Three spin-½ fermions on a ring with a well

Three spin-½ fermions (ħ = m = 1) move in the continuum on a ring of circumference 4, with −2 ≤ x ≤ 2, in the potential v(x) = −2χ[−0.5, 0.5], where χ is 1 on its interval and 0 elsewhere. They have the Gaussian repulsion w(r) = 2 exp(−4r²) along the chord r = (4/π)|sin(πΔx/4)|. E is the lowest doublet without flux. What does a flux Φ of half a quantum do?

Bounds, including those on w and one-particle levels, are rounded outwards (lower ones down, upper ones up). Tabulated gaps come from the printed numbers.

The lowest one-particle levels are:
Φ | orbital | free wavenumber | energy to first order in v | certified at least
0 | 1 | 0 | 0 − 0.500 | −0.928
0 | 2, 3 | ±(1/2)π | 1.234 − 0.500 ± 0.318 | 0.710, 1.005
0 | 4, 5 | ±π | 4.935 − 0.500 ± 0 | 4.402, 4.529
½ | 1, 2 | ±(1/4)π | 0.308 − 0.500 ± 0.450 | −0.886, 0.241
½ | 3, 4 | ±(3/4)π | 2.776 − 0.500 ± 0.150 | 2.301, 2.371
Dropping w gives E ≥ −2 × 0.928 + 0.710 = −1.146, and w ≥ w(4/π) ≥ 0.003 for each of three pairs raises that to −1.137.

A preliminary trial state gives E ≤ −0.08. Bazley's inequality w ≥ P[P(w + c)⁻¹P]⁻¹P − c holds for any projection P and shift c > 0. If P keeps the orbital products with energy under the cutoff −0.08 + 3c, all others stay at or above −0.08, and a finite matrix gives the bound. Projected singly, the pairs in the orbitals (1,1,2), even or odd under exchange, would trade means for harmonic means:
pair | number | ⟨w⟩ | 1/⟨1/(w + 0.2)⟩ − 0.2
(1,1) even | 1 | 0.833 | 0.314
(1,2) odd | 1.5 | 0.245 − 0.178 ≈ 0.067 | 0.030
(1,2) even | 0.5 | 0.245 + 0.178 ≈ 0.423 | 0.101
First order is about −1.146 + 0.833 + 1.5 × 0.067 + 0.5 × 0.423 ≈ −0.001. The cutoff 0.52 keeps three doublets and gives −0.596. The best trial state's main configurations in the first eight orbitals have these uncertified weights.
orbitals | energy | in that matrix's lowest state | in the best trial state
(1,1,2) | −2 × 0.928 + 0.710 = −1.146 | 0.9974 | 0.9771
(1,2,2) | −0.928 + 2 × 0.710 = 0.492 | 0.0026 | 0.0062
(2,3,3) | 0.710 + 2 × 1.005 = 2.720 | left out | 0.0060
(1,1,5) | −2 × 0.928 + 4.529 = 2.673 | left out | 0.0028
(1,2,5) | −0.928 + 0.710 + 4.529 = 4.311 | left out | 0.0023
(1,3,3) | −0.928 + 2 × 1.005 = 1.082 | left out | 0.0017
(1,3,4) | −0.928 + 1.005 + 4.402 = 4.479 | left out | 0.0016
all others | – | under 0.0005 | 0.0023

Rayleigh–Ritz gives upper bounds, and gaps are relative to w's effect, 1.06.
c | cutoff | states | lower | upper | gap | time
0.2 | 0.52 | 3 | −0.596 | −0.006 | 56% | 20 ms
1 | 2.92 | 10 | −0.26 | −0.04 | 21% | 30 ms
3 | 8.92 | 32 | −0.123 | −0.076 | 4.4% | 40 ms
7 | 20.92 | 106 | −0.0930 | −0.0888 | 0.40% | 40 ms
15 | 44.92 | 314 | −0.09026 | −0.09004 | 0.021% | 80 ms
30 | 89.92 | 892 | −0.09019 | −0.09007 | 0.011% | 0.44 s
So −0.09019 ≤ E ≤ −0.09007. Even without w, the enclosures of the orbital energies would leave a gap of 0.00011. The trial state has ⟨Σw⟩ ≈ 0.963 and largest natural occupations 1.979, 0.997, 0.018, 0.003.

The same method encloses the other states.
state | bound without w | main orbitals and weight | lower | upper | minus E
lowest quartet at Φ = 0 | 0.787 | (1,2,3), over 99% | 1.18795 | 1.18806 | [1.27802, 1.27825]
lowest doublet at Φ = ½ | −1.531 | (1,1,2), 97% | −0.41746 | −0.41733 | [−0.32739, −0.32714]
lowest quartet at Φ = ½ | 1.656 | (1,2,3), over 99% | 2.039171 | 2.039242 | [2.129241, 2.129432]
The flux lowers the ground state by between 0.32714 and 0.32739. The ground state is a doublet at both fluxes.

Other repulsions give:
w | ground state at Φ = 0 | at Φ = ½ | shift
0.2 exp(−4r²) | doublet [−1.03098, −1.03085] | doublet [−1.40726, −1.40712] | [−0.37641, −0.37614]
0.5 exp(−4r²) | doublet [−0.86390, −0.86377] | doublet [−1.22833, −1.22819] | [−0.36456, −0.36429]
exp(−4r²) | doublet [−0.59455, −0.59443] | doublet [−0.94301, −0.94287] | [−0.34858, −0.34832]
3 exp(−4r²) | doublet [0.36842, 0.36856] | doublet [0.05268, 0.05282] | [−0.31588, −0.31560]